A ring of 18 squares around 2/5 of a flux quantum

A B C D E
F G ○ ○ H
I ○ ○ J K
L M ○ N ·
O P Q R ·

A flux f = 2/5 threads the hole ○, and the lettered unit squares are field-free, with Neumann walls. Bound the lowest eigenvalue λ₁ of the continuum magnetic Laplacian.

Bounds, including those on the difference between two levels, are rounded outwards (lower ones down, upper ones up). Gaps and that difference come from the printed bounds.

For an upper bound, let ψ have constant modulus, and let its phase change only across the strips from the hole to the outside: C, D, H, I, N and Q of length 1; BG, FG, JK, LM and MP of length 2; JNR of length 3. They cross at right angles in G, J, M and N, and add like resistors, to Σ1/length = 53/6, so λ₁ ≤ (4π/5)²/(18×53/6) ≤ 0.0398.

From below, split ψ into its means on the squares and a remainder, which costs at least π². That gives 1/λ₁ ≤ 1/a + 1/π², where a is the lowest level of the squares' graph Laplacian, with the phase 4π/5 on PQ. Less 0.0243, that matrix has these Gaussian pivots:

square | neighbours | diagonal | pivot
A | B F | 1.9757 | 1.976
B | A C G | 2.9757 | 2.470
C | B D | 1.9757 | 1.571
D | C E | 1.9757 | 1.339
E | D H | 1.9757 | 1.229
F | A G I | 2.9757 | 2.319
G | B F | 1.9757 | 0.660
H | E K | 1.9757 | 1.098
I | F L | 1.9757 | 1.031
J | K N | 1.9757 | 1.976
K | H J | 1.9757 | 0.525
L | I M O | 2.9757 | 1.943
M | L P | 1.9757 | 1.461
N | J R | 1.9757 | 0.960
O | L P | 1.9757 | 1.265
P | M O Q | 2.9757 | 0.825
Q | P R | 1.9757 | 0.764
R | N Q | 1.9757 | 0.00033

All 18 are positive, so a > 0.0243 and λ₁ ≥ 0.0242. On Crouzeix–Raviart triangles of diameter h:

h | edges | Liu's bound | linear Ritz | gap/Ritz | time
1 | 124 | 0.0274 | 0.0345 | 21% | 20 ms
1/2 | 464 | 0.0290 | 0.0319 | 9.1% | 30 ms
1/4 | 1792 | 0.0297 | 0.0309 | 3.9% | 50 ms
1/8 | 7040 | 0.03005 | 0.03050 | 1.5% | 0.2 s

Given Liu's bound on a higher level, Lehmann–Goerisch with quartic elements encloses two.

f | graph bound | given | λ₁ | λ₂ | strips' bound
1/12 | 0.00107 | λ₃ ≥ 0.218 | 0.001344 to 0.001345 | 0.1607 to 0.1609 | π²/5724 ≤ 0.00173
1/6 | 0.00433 | λ₃ ≥ 0.249 | 0.005369 to 0.005370 | 0.1340 to 0.1341 | π²/1431 ≤ 0.00690
1/4 | 0.00971 | λ₃ ≥ 0.281 | 0.01204 to 0.01205 | 0.1093 to 0.1094 | π²/636 ≤ 0.0156
1/3 | 0.0170 | λ₃ ≥ 0.312 | 0.02126 to 0.02127 | 0.08724 to 0.08725 | 4π²/1431 ≤ 0.0276
2/5 | 0.0242 | λ₃ ≥ 0.333 | 0.03026 to 0.03027 | 0.07161 to 0.07162 | 16π²/3975 ≤ 0.0398
5/12 | 0.0261 | λ₃ ≥ 0.337 | 0.03266 to 0.03267 | 0.06807 to 0.06808 | 25π²/5724 ≤ 0.0432
1/2 | 0.0327 | λ₃ ≥ 0.348 | 0.04171 to 0.04172 | 0.05642 to 0.05643 | π²/159 ≤ 0.0621

At f = 1/2 they avoid crossing by 0.0147 to 0.0148, and the lower quartic state has these probabilities, in percent and uncertified:

8.6 7.4 4.8 2.3 0.9
9.0 8.3   ○   ○ 0.2
9.5   ○   ○ 0.7 0.1
9.6 9.1   ○ 2.0   ·
9.4 8.3 5.9 3.9   ·